Bounds on the spin states of ions of spin 1 and 3/2 joined by a ligand at 90°

The cluster has seven orbitals and nine electrons, with model parameters in eV:
- ion A: orbitals d₁ and d₂ at ε = −1.8; U = 4, J = 0.6
- ligand L: orbitals x and y at ε = −8; U = 4, J = 0.8
- ion B: orbitals d₁, d₂ and d₃ at ε = −4.6; U = 4, J = 0.6
Each atom has Σ εᵢnᵢ + U Σ nᵢ↑nᵢ↓, plus Kanamori's (U − 5J/2)nᵢnⱼ − 2J Sᵢ·Sⱼ + J(c†ᵢ↑c†ᵢ↓cⱼ↓cⱼ↑ + h.c.) for each pair of its orbitals. The hopping −t Σσ (c†ᵢσ cⱼσ + h.c.) has t = 0.71 for A(d₁)–L(x), A(d₁)–L(y) and B(d₁)–L(y); t = −0.71 for B(d₁)–L(x); t = 0.1 for A(d₁)–B(d₁).

E(S) is this finite model's lowest energy with total spin S, measured from −24.6 eV, the rounded minimum without hopping. Which spin is lowest, and how much of the Hilbert space does a proof need?

Bounds are rounded outwards (lower ones down, upper ones up, after a tiny safety margin that can shift even round values). Unless stated otherwise, differences and percentages come from the printed numbers.

Write n(s) for an atom with n electrons and spin s. The atomic multiplets used below are
- A: 1(1/2) at −1.8; 2(1) at −1.4; 2(0) at −0.2; 3(1/2) at 3.6
- L: 2(1) at −14.4; 2(0) at −12.8 and −11.2; 3(1/2) at −16; 4(0) at −16
- B: 2(1) at −7; 3(3/2) at −7.2; 3(1/2) at −5.4; 4(1) at −2.2; 4(0) at −1

Sort the states of spin S into classes by the multiplet on each atom. If a state's parts have lengths xₖ, then ⟨H⟩ ≥ Σ fₖxₖ² − 2Σ τₖₗxₖxₗ, where fₖ is class k's atomic energy and τₖₗ, for l < k, is the norm of the hopping between two classes. So this comparison matrix's lowest eigenvalue bounds E(S) from below. H also conserves the parity of the electron count in each of {A(d₁), L(x), L(y), B(d₁)}, A(d₂), B(d₂) and B(d₃), so each parity sector can have its own matrix, and E(S) is at least the least of their bounds. Numerically a lowest state lies in (even, odd, odd, odd) for S = 1/2, 3/2 and 5/2. There the matrix has 19 classes for S = 1/2, 14 classes for S = 3/2 and four classes for S = 5/2, of which the table lists the main ones.

class | A L B | f | τ to earlier rows, S = 1/2 | τ to earlier rows, S = 3/2 | τ to earlier rows, S = 5/2 | x² at the bound, S = 1/2 | true weight
1 | 2(1) 4(0) 3(3/2) | 0 | – | – | – | 0.868 | 0.930
2 | 2(0) 4(0) 3(3/2) | 1.2 | no such state | – | no such state | – | –
3 | 2(1) 4(0) 3(1/2) | 1.8 | – | – | no such state | 0.019 | <10⁻⁵
4 | 2(0) 4(0) 3(1/2) | 3 | – | no such state | no such state | 0.0007 | <10⁻⁵
5 | 1(1/2) 4(0) 4(1) | 4.6 | 0.115 to 1, 0.0408 to 3, 0.0707 to 4 | 0.0913 to 1, 0.0707 to 2, 0.0817 to 3 | no such state | 0.007 | 0.0006
6 | 2(1) 3(1/2) 4(1) | 5 | 1.00 to 1, 1.00 to 3, 1.23 to 5 | 1.00 to 1, 1.00 to 3, 1.23 to 5 | 1.00 to 1 | 0.054 | 0.034
7 | 3(1/2) 3(1/2) 3(3/2) | 5 | 1.00 to 1, 0.0577 to 6 | 1.00 to 1, 1.00 to 2, 0.100 to 6 | 1.00 to 1, 0.100 to 6 | 0.040 | 0.034
8 | 3(1/2) 4(0) 2(1) | 5.2 | 0.115 to 1, 0.0408 to 3, 0.0707 to 4, 1.16 to 7 | 0.0913 to 1, 0.0707 to 2, 0.0817 to 3, 1.16 to 7 | no such state | 0.005 | 0.0005
9 | 2(0) 3(1/2) 4(1) | 6.2 | 1.00 to 4, 0.710 to 5, 0.0817 to 7 | 1.00 to 2, 0.710 to 5, 0.0817 to 7 | no such state | 0.0006 | 0.00003
10 | 2(1) 3(1/2) 4(0) | 6.2 | 1.00 to 3 | 1.00 to 3 | no such state | 0.0006 | <10⁻⁵
11 | 3(1/2) 3(1/2) 3(1/2) | 6.8 | 1.00 to 3, 1.00 to 4, 0.100 to 6, 0.820 to 8, 0.0577 to 9, 0.100 to 10 | 1.00 to 3, 0.0817 to 6, 0.820 to 8, 0.0577 to 9, 0.100 to 10 | no such state | 0.002 | 0.00003
12 | 3(1/2) 2(1) 4(1) | 11.6 | 1.00 to 6, 0.580 to 7, 0.870 to 9, 1.00 to 11 | 1.00 to 6, 1.00 to 7, 0.870 to 9, 0.820 to 11 | 1.00 to 6, 1.00 to 7 | 0.001 | 0.0003
13 | 3(1/2) 2(0) 4(1) | 13.2 | 0.870 to 6, 0.820 to 7, 0.502 to 9, 0.580 to 11 | 0.870 to 6, 0.820 to 7, 0.502 to 9, 0.580 to 11 | no such state | 0.0009 | 0.0005
14 | 3(1/2) 2(0) 4(1) | 14.8 | 0.870 to 6, 0.820 to 7, 0.502 to 9, 0.580 to 11 | 0.870 to 6, 0.820 to 7, 0.502 to 9, 0.580 to 11 | no such state | 0.0007 | <10⁻⁵
the rest | … | … | … | … | … | 0.0003 | <0.0001

With their entries unrounded, the whole matrices' lowest eigenvalues are at least −0.4844, −0.5260 and −0.3935. Next, keep all states below a cut in f. Alone they give an upper bound. Keeping their coupling to the rest, whose own block is replaced by floors from its comparison matrix, gives a lower bound. For S = 1/2 the cuts keep 1, 6, 71, 213 and 349 of 490 states. The last row is a verified diagonalization, and the others took 2.0 s in all.

method | E(1/2) | E(3/2) | E(5/2)
classes by charge alone | ≥ −0.8764 | ≥ −0.8750 | ≥ −0.3988
classes by multiplet | ≥ −0.5412 | ≥ −0.6098 | ≥ −0.3988
classes by multiplet and parity | ≥ −0.4844 | ≥ −0.5260 | ≥ −0.3935
cut at 1 eV | [−0.485, 0.001] | [−0.526, 0.001] | [−0.394, 0.001]
cut at 3 eV | [−0.485, 0.001] | [−0.526, 0.001] | [−0.394, 0.001]
cut at 6 eV | [−0.4094, −0.3803] | [−0.4015, −0.3784] | [−0.3866, −0.3752]
cut at 10 eV | [−0.3910, −0.3806] | [−0.3894, −0.3786] | [−0.3866, −0.3752]
cut at 16 eV | [−0.3910, −0.3909] | [−0.3894, −0.3893] | [−0.3866, −0.3865]
all states | [−0.39100, −0.39099] | [−0.38934, −0.38933] | [−0.38655, −0.38654]

For S = 1/2 the multiplet bound in the sector shown misses the last row's upper end by 0.09341 eV, or 24% of |E(1/2)|, which measures the gain from hopping. Making the true state's couplings between classes all negative accounts for <0.1% of the unrounded slack; that part is interference around loops of classes. The ground state is a doublet, and the quartet is 1.65 to 1.67 meV higher. Given its upper bound, the rows down to the cut at 10 eV already exclude the other spins shown. Comparing the bounds by multiplet and parity with each other would wrongly favour S = 3/2. Successive intervals from S = 1/2 are in the ratio 1 : 1.68, where a Heisenberg coupling gives 1 : 5/3 and pure double exchange gives equal ones.

With every hopping scaled, the bound by multiplet and parity and a numerical eigenvector give these brackets.

factor | E(1/2) | E(3/2) | E(5/2) | width/|E(1/2)|
0.25 | [−0.02614, −0.02547] | [−0.02616, −0.02534] | [−0.02526, −0.02513] | 2.6%
0.5 | [−0.1083, −0.1009] | [−0.1105, −0.1005] | [−0.10067, −0.09970] | 7.3%
1.5 | [−1.283, −0.838] | [−1.402, −0.835] | [−0.851, −0.830] | 53%
2 | [−2.596, −1.409] | [−2.676, −1.405] | [−1.436, −1.397] | 84%